Proving Temple's hypothesis for ¹A₁, ³B₂ and ¹B₂ in two electrons on charges 1, 1, 1 and 1/2 (centred triangle, R = 2 bohr)

Two electrons move in the continuum around fixed point charges: X(2), X(3) and X(4) form an equilateral triangle, at a distance R from X(1) at its centre, where R = 2. In atomic units Ĥ = h₁ + h₂ + 1/r₁₂, with h = −∇²/2 − 1/r_X(1) − 1/r_X(2) − 1/r_X(3) − (1/2)/r_X(4). Energies omit the Coulomb energy among the centres, (1/2)/2 + 2·1/2 + 2·(1/2)/3.464 + 1/3.464 ≈ 1.827. The point group is C2v, with X(1) at (0, 0, 0.29), X(2) at (0, 1.73, −0.71), X(3) at (0, −1.73, −0.71) and X(4) at (0, 0, 2.29). In each of the sectors ¹A₁ (totally symmetric), ³B₂ (transforming like y) and ¹B₂, the levels are E₀ ≤ E₁ ≤ …, with each multiplet counted once. How much repulsion must a bound on E₁ keep for Temple's inequality to bound E₀?

Bounds are rounded outwards (lower ones and ρ down, upper ones up). Gaps and widths come from the printed numbers, and the gaps are rounded up.

For a normalized ψ of K symmetrized correlated Gaussians, λ = ⟨Ĥ⟩ is an upper bound and r = (Ĥ − λ)ψ is the residual. If λ < ρ ≤ E₁, then (Ĥ − E₀)(Ĥ − ρ) ≥ 0, which gives Temple's E₀ ≥ λ − ‖r‖²/(ρ − λ). Even with half its kinetic energy, h is certified to stay above −2.4. So with T the electrons' kinetic energy and any s > 0, Ĥ + c ≥ (T + s)/2 for c = 4.8 + s/2. Dividing the product by Ĥ + c discounts the residual's short wavelengths, and gives the weighted bound E₀ ≥ λ − μ(ρ + c)/(ρ − λ) for a certified μ ≥ 2⟨r|(T + s)⁻¹|r⟩. Both norms are rounded up far enough to cover the rounding of λ.

The states of h below −0.277 are counted by the eigenvalues above 1 of its Birman–Schwinger kernel. Expanding that in 1540 Sturmians, with a bound on the rest, shows that eigenvalue number 31 is at most 0.969, so there are only 30: 13×a₁ + 7×b₂ + 7×b₁ + 3×a₂. Gaussian orbitals |i⟩ approximate those, and 4×a₁ + 2×b₂ + a₂ + b₁ more allow for correlation. Bounds on their residuals prove h ≥ Σ eᵢ|i⟩⟨i| − 0.277(1 − P), where P projects on all 38. These are the main ones used below, with their radius about the centre of charge, their mean inverse distance from each kind of centre (which shows where they sit) and their e:

orbital | √⟨r²⟩ | ⟨1/r_X(1)⟩ | ⟨1/r_X(2)⟩ | ⟨1/r_X(4)⟩ | e
1a₁ | 1.52 | 1.03 | 0.57 | 0.43 | −1.7644
1b₂ | 2.23 | 0.51 | 0.74 | 0.31 | −1.3247
2a₁ | 2.33 | 0.62 | 0.53 | 0.52 | −1.1412
3a₁ | 3.0 | 0.58 | 0.40 | 0.47 | −0.8781
4a₁ | 3.3 | 0.36 | 0.39 | 0.31 | −0.7188
2b₂ | 3.4 | 0.37 | 0.36 | 0.37 | −0.6871
3b₂ | 4.7 | 0.28 | 0.30 | 0.21 | −0.5764
6a₁ | 4.9 | 0.30 | 0.26 | 0.25 | −0.5397
4b₂ | 5.1 | 0.24 | 0.25 | 0.23 | −0.4082

Without repulsion a configuration has its bare energy, the sum of its e. A state with an electron outside P is only known to lie above −1.7644 − 0.277 = −2.0414, a ceiling on every bound from these orbitals. Bazley's projection restores part of the repulsion: by Cauchy–Schwarz, 1/r₁₂ is at least the operator that is (Q r₁₂ Q)⁻¹ on a set Q of configurations and 0 elsewhere, so that replacement lowers every level. A bound is set either by an eigenvalue of the matrix inside Q or by something left outside. Q starts from the lowest two configurations. Each later step adds the lowest one outside if that holds the bound down, and otherwise the one that gains most at that step. The first few give a certificate: with their bare energies D on a diagonal and a rounded matrix M ≥ Q r₁₂ Q, completing squares in D + M⁻¹ − x leaves as many negative ones as there are eigenvalues below x. That is done with the exact M⁻¹ and shown rounded, without terms under 0.0005, and rounding M and x can leave it a little below the table's row for the same configurations. The conclusions use each table's last row, and not these short certificates. Each table also shows how far below λ the two bounds on E₀ fall with that ρ, rounded up.

¹A₁ has 17·18/2 (a₁⊗a₁) + 9·10/2 (b₂⊗b₂) + 8·9/2 (b₁⊗b₁) + 4·5/2 (a₂⊗a₂) = 244 configurations. With K = 256 (100 s), λ = −2.9461262, ‖r‖² = 0.00945, s = 1, c = 5.3 and μ = 2.48×10⁻⁶.

added to Q | its bare energy | ρ set by | ρ | ρ − λ | Temple gap | weighted gap
nothing |  | 1a₁ 2a₁ | −2.906 | 0.0401262 | 0.236 | 0.0001480
(1a₁)² | −1.7644 − 1.7644 = −3.5288 | 1a₁ 2a₁ | −2.906 | 0.0401262 | 0.236 | 0.0001480
1a₁ 2a₁ | −1.7644 − 1.1412 = −2.9056 | (1b₂)² | −2.650 | 0.2961262 | 0.0320 | 0.0000222
(1b₂)² | −1.3247 − 1.3247 = −2.6494 | 1a₁ 3a₁ | −2.643 | 0.3031262 | 0.0312 | 0.0000218
1a₁ 3a₁ | −1.7644 − 0.8781 = −2.6425 | 1a₁ 4a₁ | −2.484 | 0.4621262 | 0.0205 | 0.0000152
1a₁ 4a₁ | −1.7644 − 0.7188 = −2.4832 | Q's matrix | −2.472 | 0.4741262 | 0.0200 | 0.0000148
1a₁ 6a₁ | −1.7644 − 0.5397 = −2.3041 | Q's matrix | −2.466 | 0.4801262 | 0.0197 | 0.0000147
all 244 |  | Q's matrix | −2.440 | 0.5061262 | 0.0187 | 0.0000141

Dropping the repulsion already gives ρ > λ. For the first three, with x = −2.472:

rows of M | rows of M⁻¹, to four decimals | diagonal of D + M⁻¹ − x
1.948  −0.233  0.403 | 0.5328  0.0388  −0.0714 | −0.5240
−0.233  2.304  −0.485 | 0.0388  0.4536  0.0745 | 0.0200
0.403  −0.485  2.743 | −0.0714  0.0745  0.3882 | 0.2108

The quadratic form is about −0.524(v₁ − 0.074v₂ + 0.136v₃)² + 0.221(v₃ + 0.314v₂)² + 0.0012v₂². Outside Q nothing is below 1a₁ 3a₁ at −2.6425, so E₁ ≥ −2.6425.

³B₂ has 17·9 (a₁⊗b₂) + 8·4 (b₁⊗a₂) = 185 configurations. With K = 256 (110 s), λ = −2.71222306, ‖r‖² = 0.00858, s = 1, c = 5.3 and μ = 1.57×10⁻⁶.

added to Q | its bare energy | ρ set by | ρ | ρ − λ | Temple gap | weighted gap
nothing |  | 1b₂ 2a₁ | −2.466 | 0.24622306 | 0.0349 | 0.00001808
1a₁ 1b₂ | −1.7644 − 1.3247 = −3.0891 | 1b₂ 2a₁ | −2.466 | 0.24622306 | 0.0349 | 0.00001808
1b₂ 2a₁ | −1.3247 − 1.1412 = −2.4659 | 1a₁ 2b₂ | −2.452 | 0.26022306 | 0.0330 | 0.00001719
1a₁ 2b₂ | −1.7644 − 0.6871 = −2.4515 | 1a₁ 3b₂ | −2.341 | 0.37122306 | 0.0232 | 0.00001252
1a₁ 3b₂ | −1.7644 − 0.5764 = −2.3408 | 1b₂ 3a₁ | −2.203 | 0.50922306 | 0.0169 | 0.00000955
1b₂ 3a₁ | −1.3247 − 0.8781 = −2.2028 | 1a₁ 4b₂ | −2.173 | 0.53922306 | 0.0160 | 0.00000911
1a₁ 4b₂ | −1.7644 − 0.4082 = −2.1726 | Q's matrix | −2.170 | 0.54222306 | 0.0159 | 0.00000907
all 185 |  | Q's matrix | −2.158 | 0.55422306 | 0.0155 | 0.00000891

Dropping the repulsion already gives ρ > λ. For the first three, with x = −2.169:

rows of M | rows of M⁻¹, to four decimals | diagonal of D + M⁻¹ − x
2.89  −0.30  −0.04 | 0.3494  0.0318  0.0048 | −0.5707
−0.30  3.31  −0.08 | 0.0318  0.3052  0.0074 | 0.0083
−0.04  −0.08  3.46 | 0.0048  0.0074  0.2892 | 0.0067

The quadratic form is about −0.571(v₁ − 0.056v₂ − 0.008v₃)² + 0.0100(v₂ + 0.766v₃)² + 0.0009v₃². Outside Q nothing is below 1a₁ 3b₂ at −2.3408, so E₁ ≥ −2.3408.

¹B₂ has 17·9 (a₁⊗b₂) + 8·4 (b₁⊗a₂) = 185 configurations. With K = 256 (100 s), λ = −2.5499349, ‖r‖² = 0.0102, s = 1, c = 5.3 and μ = 3.10×10⁻⁶.

added to Q | its bare energy | ρ set by | ρ | ρ − λ | Temple gap | weighted gap
nothing |  | 1b₂ 2a₁ | −2.466 | 0.0839349 | 0.122 | 0.0001047
1a₁ 1b₂ | −1.7644 − 1.3247 = −3.0891 | 1b₂ 2a₁ | −2.466 | 0.0839349 | 0.122 | 0.0001047
1b₂ 2a₁ | −1.3247 − 1.1412 = −2.4659 | 1a₁ 2b₂ | −2.452 | 0.0979349 | 0.105 | 0.0000902
1a₁ 2b₂ | −1.7644 − 0.6871 = −2.4515 | 1a₁ 3b₂ | −2.341 | 0.2089349 | 0.0489 | 0.0000440
1a₁ 3b₂ | −1.7644 − 0.5764 = −2.3408 | 1b₂ 3a₁ | −2.203 | 0.3469349 | 0.0295 | 0.0000277
1b₂ 3a₁ | −1.3247 − 0.8781 = −2.2028 | Q's matrix | −2.178 | 0.3719349 | 0.0275 | 0.0000261
2a₁ 2b₂ | −1.1412 − 0.6871 = −1.8283 | Q's matrix | −2.176 | 0.3739349 | 0.0273 | 0.0000259
all 185 |  | Q's matrix | −2.167 | 0.3829349 | 0.0267 | 0.0000254

Dropping the repulsion already gives ρ > λ. For the first three, with x = −2.176:

rows of M | rows of M⁻¹, to four decimals | diagonal of D + M⁻¹ − x
2.09  −0.38  0.04 | 0.4913  0.0708  0.0038 | −0.4218
−0.38  2.66  −0.46 | 0.0708  0.3951  0.0525 | 0.1052
0.04  −0.46  3.41 | 0.0038  0.0525  0.3003 | 0.0248

The quadratic form is about −0.422(v₁ − 0.168v₂ − 0.009v₃)² + 0.117(v₂ + 0.453v₃)² + 0.0007v₃². Outside Q nothing is below 1a₁ 3b₂ at −2.3408, so E₁ ≥ −2.3408.

Below, E₀ is enclosed by λ and the smallest gap. Separate Ritz calculations bound E₁ from above. The width of E₀'s enclosure is given relative to the ionization energy (the ion's ground energy, from a separate trial function, less this level's upper bound: −1.763 + 2.946 = 1.183 for ¹A₁, −1.763 + 2.712 = 0.949 for ³B₂, −1.763 + 2.549 = 0.786 for ¹B₂).

sector | leading configurations of E₀ → E₁ (uncertified) | E₀ | width | E₁ | E₁ − E₀
¹A₁ | (1a₁)² (91%) → 1a₁ 2a₁ (77%) | [−2.9461403, −2.9461262] | 0.0012% | [−2.44, −2.423] | [0.506, 0.524]
³B₂ | 1a₁ 1b₂ (97%) → 1a₁ 2b₂ (67%) | [−2.71223197, −2.71222306] | 0.00094% | [−2.158, −2.150] | [0.554, 0.563]
¹B₂ | 1a₁ 1b₂ (90%) → 1a₁ 2b₂ (70%) | [−2.5499603, −2.5499349] | 0.0032% | [−2.167, −2.160] | [0.382, 0.390]

The second Ritz value of ψ's Gaussians, −2.139 in ³B₂ and −2.135 in ¹B₂, is above E₁ and would be a false ρ. The lowest triplet is ³B₂, as the same methods give ³A₁ ≥ −2.5257, ³B₁ ≥ −2.3302 and ³A₂ ≥ −2.1084.